Can the atom tπ⁻ bind an electron?

With rounded mass ratios and Coulomb forces alone, (t, π⁻, e⁻) has masses 5500, 273 and 1 and charges 1, −1 and −1. In the 3D continuum (ħ = 1),
H = p₁²/11000 + p₂²/546 + p₃²/2 − 1/r₁₂ − 1/r₁₃ + 1/r₂₃.
E is the bottom of the spectrum at zero total momentum.

Bounds within the proof are rounded outwards (lower ones down, upper ones up), with their coefficients rounded in the safe direction. Percentages come from the printed numbers.

1. Splitting off the atom. The atom's reduced mass is at least 260, so its ground state φ lies at least 97.5 below its other states. Particle 3, at R from the atom's centre of mass, has a reduced mass M < 1 and feels W = 1/r₂₃ − 1/r₁₃. Write ψ = φ·f(R) + χ, with χ orthogonal to φ at each R. The energy above the atom is then χ's part, f's part and their cross term. Without the repulsion, particle 3's kinetic energy and attraction are at least the hydrogenic −M/2. So χ's part is at least 97‖χ‖².

2. The static potential. In φ, particles 1 and 2 form clouds e^(−11000r) and e^(−546r) about the centre of mass, so W averages to (5500 + 1/R)e^(−11000R) − (273 + 1/R)e^(−546R). With x = 273R the negative term is x(1 + x)e^(−2x)/(273R²) < 0.3/(273R²), so the average is above −0.0011/R².

3. The coupling. With t = r/R, R²/|R − r|² averages over directions to Σ t^(2ℓ)/(2ℓ + 1) for t < 1, and to Σ t^(−2ℓ−2)/(2ℓ + 1) for t > 1. The ℓ = 0 term is at most 1, and the rest integrate over ln r to Σ 1/(2ℓ(ℓ + 1)) = 1/2. A cloud e^(−2x) has the weight 4x³e^(−2x) ≤ 13.5e^(−3) < 0.68 per unit of ln r. So each term of W has a mean square below (1 + 0.68/2)/R², and, as their signs differ, ⟨W²⟩ < 2.68/R². Using up χ's margin, 2|⟨χ|W|φf⟩| ≤ 97‖χ‖² + 0.0277∫f²/R², since 2.68/97 ≤ 0.0277.

4. Hardy's inequality. The kinetic energy of f is at least ∫f²/(8R²), and 0.0011 + 0.0277 < 1/8. So no state lies below the atom, while spreading f out approaches it.

Result: E is exactly the atom's energy, −5500·273/(2·5773) ≈ −130.0, so nothing binds. The proof uses 23.0% of Hardy's term. It would still work for a third particle of mass 4.2, as 0.0011 + 2.68/(97.5 − 4.2/2) ≤ 1/(8·4.2).

Second case. With rounded mass ratios and Coulomb forces alone, (t, π⁻, e⁺) has masses 5500, 273 and 1 and charges 1, −1 and 1. In the 3D continuum (ħ = 1),
H = p₁²/11000 + p₂²/546 + p₃²/2 − 1/r₁₂ + 1/r₁₃ − 1/r₂₃.

1. Splitting off the atom. The atom's reduced mass is at least 260, so its ground state φ lies at least 97.5 below its other states. Particle 3, at R from the atom's centre of mass, has a reduced mass M < 1 and feels W = 1/r₁₃ − 1/r₂₃. So χ's part is at least 97‖χ‖².

2. The static potential. In φ, particles 1 and 2 form clouds e^(−11000r) and e^(−546r) about the centre of mass, so W averages to (273 + 1/R)e^(−546R) − (5500 + 1/R)e^(−11000R). That's positive, as the attracting cloud is the wider.

3. The coupling. As in the last case.

4. Hardy's inequality. The kinetic energy of f is at least ∫f²/(8R²), and 0.0277 < 1/8.

Result: E is exactly the atom's energy, −5500·273/(2·5773) ≈ −130.0, so nothing binds. The proof uses 22.2% of Hardy's term. It would still work for a third particle of mass 4.4, as 2.68/(97.5 − 4.4/2) ≤ 1/(8·4.4).